A sum of squares for a Heisenberg magnet on an infinite decorated chain of three sites per cell

Site i has spin sᵢ and spin vector Sᵢ (ħ = 1). H is the sum of h over all shifts of the site numbers by multiples of 3. Enclose the ground-state energy per cell, e₀, for
  h = 3S₁·S₂ + S₂·S₃ + 2S₂·S₄ + 3S₃·S₄ + S₃·S₆, with all spins 1/2

Bounds are rounded outwards (lower ones down, upper ones up). Percentages come from the rounded numbers as printed.

The aim is to write the energy as a constant plus squares A†A, whose means cannot be negative. Write [i j] for 4Sᵢ·Sⱼ. For spins ½, [i j]² = 3 − 2[i j] and [i j][j k] + [j k][i j] = 2[i k]. H is unchanged by shifts. Average the ground state over them, and write ≃ between operators that then have equal means. Let K = 4h = 3[1 2] + [2 3] + 2[2 4] + 3[3 4] + [3 6], and take
  A₁ = 7 + [2 4] + [3 4] + 2[4 5]
    A₁² = 67 + 12[2 4] + 12[3 4] + 20[4 5] + 2[2 3] + 4[2 5] + 4[3 5] ≃ 67 + 12[2 4] + 12[3 4] + 20[1 2] + 2[2 3] + 4[2 5] + 4[3 5]
  A₂ = 2 − [2 5] − [3 5]
    A₂² = 10 − 6[2 5] − 6[3 5] + 2[2 3]
  A₃ = 9 + [2 3] + 3[3 4] + 2[3 6]
    A₃² = 123 + 16[2 3] + 36[3 4] + 28[3 6] + 6[2 4] + 4[2 6] + 12[4 6] ≃ 123 + 16[2 3] + 36[3 4] + 28[3 6] + 6[2 4] + 4[2 6] + 12[1 3]
Let W = 9A₁² + 6A₂² + 2A₃², and compare it with the energy term by term:
operator | coefficient in W | in 60K
[1 2] | 9·20 = 180 | 180
[2 3] | 9·2 + 6·2 + 2·16 = 62 | 60
[2 4] | 9·12 + 2·6 = 120 | 120
[3 4] | 9·12 + 2·36 = 180 | 180
[3 6] | 2·28 = 56 | 60
[2 5] | 9·4 + 6·(−6) = 0 | 0
[3 5] | 9·4 + 6·(−6) = 0 | 0
[2 6] | 2·4 = 8 | 0
[1 3] | 2·12 = 24 | 0
1 | 9·67 + 6·10 + 2·123 = 909 | 0
So 60K ≃ W − 909 − 2[2 3] + 4[3 6] − 8[2 6] − 24[1 3]. As ⟨W⟩ ≥ 0 and each bracket is −3 or 1, 4e₀ ≥ (−909 − 2 − 12 − 8 − 24)/60 = −191/12 ≥ −15.9167.

For an upper bound, take the state, repeated every six sites, with
  S₆ + S₈ (spin 1) and S₇ + S₉ (spin 1) coupled to spin 0, with scalar product −2
  the singlet S₄·S₅ = −3/4
In a group of sites at its largest spin p, Sᵢ acts as sᵢ/p times the group's spin, and an inner bond gives sᵢsⱼ. A bond between separate factors of the state gives ⟨Sᵢᶻ⟩⟨Sⱼᶻ⟩. Two cells give e₀ ≤ [3·(−1/2) − 1/2 + 3·(−3/4) + 3·(−1/2) − 1/2]/2 = −25/8 = −3.125.

Hence −3.9792 ≤ e₀ ≤ −3.125, a gap of 27% of the trial energy's depth below the spectrum's mean (at 0). A ring of 12 sites gives −3.396 (uncertified).